Grand potential of free fermions on a three-dimensional net with coordination 3, 6 and 7 at T = 1/2

The infinite net has sites A, B, C and D in each cell (r₁,r₂,r₃). The bonds are A–B, A–C(−1,0,0), A–D(0,−1,0), B–B(0,0,1), B–C, B–C(0,−1,0), B–D, C–C(0,0,1), C–D, C–D(1,0,0), D–D(0,0,1) and their translates, where a bare letter means cell 0. Spinless fermions hop with the one-particle matrix h, whose elements are −1 on every bond, at zero chemical potential. With Boltzmann's constant 1, bound W = −T ln 2 − Ω, where Ω is the grand potential per site.

Bounds are rounded outwards (lower ones down, upper ones up), and the gaps between them come from the printed numbers.

Over h's eigenvalues ε, Ω = ⟨ε⟩/2 − T⟨ln 2cosh(ε/2T)⟩. So W is the mean of g(x) = (1/2) ln cosh(√x) over the spectrum of x = h². As a sum of T ln(1 + x/ν²) over Matsubara frequencies ν, g has derivatives of alternating sign. The absolute entries of h map the site weights (3, 5, 6, 5) to (16, 30, 35, 30), at most 6 times as much, so x ≤ 36.

Summing the squares in a row of hᵏ gives the diagonal of h²ᵏ.
At A, h²: 3×1² = 3; h⁴: 3² + 2×2² + 12×1² = 29; h⁶: 2×10² + 9² + 4×4² + 2×3² + 20×2² + 20×1² = 463; h⁸: 33² + 32² + 29² + 4×24² + 2×21² + 2×19² + 2×18² + 2×17² + 12×6² + 15×4² + 45×3² + 12×2² + 22×1² = 9235.
At B, h²: 6×1² = 6; h⁴: 6² + 8×2² + 13×1² = 81; h⁶: 15² + 4×14² + 10² + 4×5² + 18×3² + 17×2² + 17×1² = 1456.
At C, h²: 7×1² = 7; h⁴: 7² + 10×2² + 14×1² = 103; h⁶: 2×17² + 3×15² + 14² + 10² + 2×5² + 2×4² + 24×3² + 14×2² + 20×1² = 1923.
At D, h²: 6×1² = 6; h⁴: 6² + 8×2² + 13×1² = 81; h⁶: 2×15² + 3×14² + 9² + 2×5² + 2×4² + 22×3² + 10×2² + 21×1² = 1460.

For k = 0, 1, …, the moments mₖ = ⟨xᵏ⟩ begin 1, 11/2, 147/2, 2651/2, 55407/2, 636423, 31360209/2, 408050155. The means of (36 − x)xᵏ begin 61/2, 249/2, 2641/2, 40029/2, 360903, 14462247/2.

A Gauss, Radau or Lobatto rule replaces the spectrum by a few weighted nodes with the same moments up to order K, fixing none, one or both ends of x's range as nodes. The others are the roots of a polynomial that is orthogonal under the weight which vanishes at those ends. The rule integrates a Hermite interpolant of g, whose remainder has one sign, so rules with a node at 0 give lower bounds and the others upper bounds.
K = 1: Lobatto gives (61/72) g(0) + (11/72) g(36), so W ≥ 0.405.
   Gauss gives g(11/2), so W ≤ 0.831.
K = 2: Radau gives (173/294) g(0) + (121/294) g(147/11), so W ≥ 0.609.
   Radau gives 0.9556 g(249/61) + (173/3894) g(36) ≈ 0.6425 + 0.1179, so W ≤ 0.761.
K = 3: Lobatto gives 0.5212 g(0) + 0.46225 g(2641/249) + 0.01659 g(36) ≈ 0 + 0.5929 + 0.0440, so W ≥ 0.636.
   Gauss, from the roots of 173x² − 3685x + 7552, gives 0.8083 g(2.297) + 0.1917 g(19.00) ≈ 0.3514 + 0.3514, so W ≤ 0.703.
K = 4: Radau, from the roots of 1888x² − 54945x + 279257, gives 0.41477 g(0) + 0.48136 g(6.562) + 0.10387 g(22.54) ≈ 0 + 0.4511 + 0.2106, so W ≥ 0.661.
   Radau, from the roots of 4955x² − 89208x + 149617, gives 0.7552 g(1.872) + 0.23793 g(16.132) + 0.006895 g(36) ≈ 0.2786 + 0.3954 + 0.0183, so W ≤ 0.693.
K = 5: Lobatto, from the roots of 598468x² − 14802621x + 60793761, gives 0.3662 g(0) + 0.48414 g(5.200) + 0.14599 g(19.53) + 0.0036281 g(36) ≈ 0 + 0.3867 + 0.2720 + 0.0096, so W ≥ 0.668.
   Gauss, from the roots of 185324x³ − 7209583x² + 66098571x − 79284752, gives 0.6763 g(1.408) + 0.27204 g(11.85) + 0.051641 g(25.65) ≈ 0.197 + 0.374 + 0.113, so W ≤ 0.684.

Gaps are relative to the last row's midpoint, W ≈ 0.677, and some odd K are skipped.
K | W ≥ | W ≤ | gap/W
6 | 0.6729 | 0.6810 | 1.2%
7 | 0.6744 | 0.6786 | 0.62%
8 | 0.6756 | 0.6779 | 0.34%
10 | 0.67637 | 0.67702 | 0.096%
12 | 0.67658 | 0.67678 | 0.030%
14 | 0.676649 | 0.676707 | 0.0086%
These rules and 14 exact moments took 0.5 s. The high-temperature series begins 11/8 − 49/16 + 2651/180 − 313973/3360 ≈ −80.40, with growing terms. Over a range of T, K = 8 gives:
T | W ≥ | W ≤
2 | 0.306342 | 0.306343
1 | 0.495659 | 0.495692
1/2 | 0.6756 | 0.6779
1/4 | 0.796 | 0.813
1/8 | 0.861 | 0.896

The derivatives of ½√x tanh(√x/2T) and of √x alternate too. At K = 14, the first gives the energy −0.90462 ≤ ⟨H − μN⟩ ≤ −0.90413 per site, hence for the entropy s = (⟨H − μN⟩ − Ω)/T, 0.2372 ≤ s ≤ 0.2384. The second gives −0.971 ≤ Ω ≤ −0.947 at T = 0.